Two electrons on a 4-sphere, between two solvable couplings

Two electrons on the surface of a 4-sphere in ℝ⁵ have H = −½(∇₁² + ∇₂²) + V, with V = 11/r along the chord r, for unit radius. For a radius of 11 bohr the energy is E/121 hartree. E is the lowest level of symmetry ¹S, whose states are functions of r alone.

Bounds are rounded outwards (lower ones down, upper ones up), and λ's fraction of the way between the solvable couplings is rounded down. Relative errors come from the printed numbers.

Write the state as f(r) times the free state with orbital momenta 0 and 0. On f, H = K + V, and means ⟨…⟩ have the weight r³(4 − r²) on [0, 2]. Here Krᵏ = ¼k(k + 6) rᵏ − k(k + 2) rᵏ⁻². With V = λ/r and ε = E, f = Σcₖrᵏ needs k(k + 2)cₖ = λcₖ₋₁ + [¼(k − 2)(k + 4) − ε]cₖ₋₂, with c₀ = 1.

To end at degree 3 the series needs ε = 27/4, and then c₁ = (1/3)λ, c₂ = −27/32 + (1/24)λ², c₃ = −(241/1440)λ + (1/360)λ³ and c₄ = 99/1024 − (203/17280)λ² + (1/8640)λ⁴. The largest zero of c₄, λ² = 203/4 + √(6961/4), λ ≈ 9.615940, gives the nodeless ground state f ≈ 1 + 3.205r + 3.009r² + 0.8605r³.

To end at degree 4 the series needs ε = 10, and then c₁ = (1/3)λ, c₂ = −5/4 + (1/24)λ², c₃ = −(4/15)λ + (1/360)λ³, c₄ = 5/16 − (31/1440)λ² + (1/8640)λ⁴ and c₅ = (283/8400)λ − (11/12600)λ³ + (1/302400)λ⁵. The largest zero of c₅, λ² = 132 + √7236, λ ≈ 14.73312, gives likewise f ≈ 1 + 4.911r + 7.794r² + 4.955r³ + 1.093r⁴.

ε(λ) is concave, being a minimum of linear functions, and λ = 11 lies at least 0.27047 of the way from 9.615940 to 14.73312, so ε ≥ 27/4 + 0.27047 × 13/4 ≥ 7.629. The two exact states, used as trial states, give the tangents 27/4 + 1.38406 × 0.648599 ≤ 7.6477 and 10 − 3.73312 × 0.623815 ≤ 7.6713, whose slopes are their means of 1/r.

At λ = 11 itself, take ε = 7.56, the best from a scan, and stop at degree 4, working with exact coefficients and rounding only for display:
f ≈ 1 + (11/3)r + 4.0967r² + 1.584r³ + 0.11833r⁴
(K + V − 7.56)f ≈ 0.01857r³ + 0.2887r⁴.
Both are positive, so Barta gives ε ≥ 7.56.
With 7.95 and degree 3:
f ≈ 1 + (11/3)r + 4.0479r² + 1.4529r³
(K + V − 7.95)f ≈ −0.007188r² − 1.744r³.
Their signs differ everywhere, so the mean energy is lower and ε ≤ 7.95.

⟨Krᵏ⟩ = 0 and ⟨r⟩ = 48/35 give ⟨r²⟩ = 2, ⟨r³⟩ = 64/21, ⟨r⁴⟩ = 24/5, ⟨r⁵⟩ = 256/33, ⟨r⁶⟩ = 64/5, ⟨r⁷⟩ = 3072/143 and ⟨r⁸⟩ = 256/7. So Barta's unrounded f has ⟨f²⟩ ≈ 453.50, mean 7.56 + 0.0820493 and variance 0.0005078. The series ends at degree 4 with one change of sign at λ ≈ 6.851, where the second level is therefore at least 10, and it rises with λ, so Temple subtracts 0.0005078/(10 − 7.6420493).

Against the estimate ε ≈ 7.64195920 from 14 powers:
method | ε | relative error
chord | ≥ 7.629 | 0.17%
series of degree 4 | ≥ 7.56 | 1.1%
Temple | ≥ 7.64183 | 0.0017%
better tangent | ≤ 7.6477 | 0.075%
series of degree 3 | ≤ 7.95 | 4.0%
mean of Barta's f | ≤ 7.642050 | 0.0012%
Hence 7.64183 ≤ E ≤ 7.642050.